The mean radius and kinetic energy of a muon around an exponentially smeared nucleus, for l = 1

One particle moves in the 3D continuum with H = −½∇² + V, where V = −1/r + (1/r + 5/2) exp(−5r). Its lowest state with angular momentum l = 1 is ψ, with energy E₀. Enclose the mean radius ⟨r⟩ and the kinetic energy ⟨T⟩, using trial functions that are r exp(−κr) times a polynomial of n terms. Bounds are rounded outwards. Widths are taken from the printed bounds; other table entries, intermediate steps and diagnostics use unrounded values.

The bound τ is rounded up, except where it multiplies another number. The table's energies E and the margin after “within” are rounded up too.

The exponential terms are positive, so V ≥ −1/r, and the second l = 1 level is at least that Coulomb problem's, β = −1/18.

Take the radial trial function φ = g = r exp(−r/2). Averages over the density g²r² are [rᵏ exp(−μr)] = (1/24)(k + 4)!/(1 + μ)^(k + 5). Hφ = hg, with h = −1/8 + (1/r + 5/2) exp(−5r). So E = [h] = −1/8 + 1/5184 + 5/15552 = −121/972 ≈ −0.12449, and [h²] = 1/64 − 1/20736 − 5/62208 + 1/15972 + 5/58564 + 25/644204 ≈ 0.0156832, which before rounding leaves the variance σ² ≈ 0.00018653. By Temple and Eckart, φ's angle to ψ has tan θ ≤ τ = σ/(β − E) = 0.013658/0.068930 ≈ 0.199.

A small angle alone does not bound an unbounded A. But expanding ⟨ψ|A|φ⟩ about either state shows that their means differ by at most τ(Δ + Δ_ψ), where Δ and Δ_ψ are the standard deviations of A in φ and ψ. For A = r, φ has ⟨A⟩ = 5 and ⟨A²⟩ = 30, so Δ = 2.236. The gap limits ψ's spread: Aψ's excited part has the energy ½⟨A′²⟩, so Δ_ψ² ≤ ⟨A′²⟩/(2(β − E)) ≤ 2.694². So ⟨A⟩ ≤ 5.000 + 0.1981×(2.236 + 2.694) ≈ 5.977. From below, A ≥ 0 is enough (Weinhold): ⟨A⟩ ≥ ⟨ψ|A|φ⟩²/5.000 ≥ (5.000 − 0.1981×2.236)²/(5.000(1 + τ²)) ≈ 3.996.

Take A = T. For l = 1, the kinetic energy T obeys T/2 − 1/r ≥ −1/4, so T ≤ 2(H + 1/4). The error δ = φ − ψ cos θ has ‖δ‖² ≤ τ²/(1 + τ²) = 0.0378 and, by Temple, ⟨δ|H − E₀|δ⟩ = E − E₀ ≤ σ²/(β − E) = 0.00271. So ⟨δ|T|δ⟩ ≤ 2(0.00271 + 0.0378×0.1255) ≈ 0.015. In φ, ⟨A⟩ = 1/8 = 0.125, and since √⟨A⟩ is a norm, cos θ √⟨A⟩ in ψ is within 0.123 of 0.3536. That gives [0.053, 0.236].

Each row takes the round κ with the least τ, in a range set by a numerical estimate of ⟨r⟩, with round coefficients up to n = 2 and Ritz vectors beyond, all evaluated in exact rationals. The times leave out the search:
n | κ | ms | E | σ | τ | ⟨r⟩ in φ | in ψ | ⟨T⟩ in φ | in ψ
1 | 1/2 | 0.4 | −0.124485 | 0.0137 | 0.199 | 5.000 | [3.99, 5.98] | 0.1250 | [0.053, 0.236]
2 | 3/5 | 1 | −0.124345 | 0.0107 | 0.156 | 4.960 | [4.21, 5.72] | 0.1229 | [0.064, 0.205]
3 | no smaller τ found | – | – | – | – | – | – | – | –
4 | 3/4 | 3 | −0.124486 | 0.00550 | 0.0798 | 5.004 | [4.63, 5.40] | 0.1235 | [0.091, 0.162]
6 | 4/5 | 6 | −0.124514 | 0.00381 | 0.0553 | 5.028 | [4.76, 5.31] | 0.1230 | [0.100, 0.149]
8 | 1 | 8 | −0.124513 | 0.00161 | 0.0234 | 5.026 | [4.91, 5.15] | 0.1230 | [0.113, 0.134]
12 | 1 | 17 | −0.124515 | 0.000311 | 0.00451 | 5.028 | [5.008, 5.051] | 0.1230 | [0.1210, 0.1250]

The last intervals are 0.85% and 3.3% of their middles wide. Finite differences (uncertified) give ⟨r⟩ = 5.028 and ⟨T⟩ = 0.1230, and the rest of the spectrum from −0.0554, so β keeps 99.8% of the gap. The worked φ's true tan θ is 0.0072, against 0.20. For ⟨r⟩, the true Δ_ψ is 2.24, against the last row's bound of 2.70.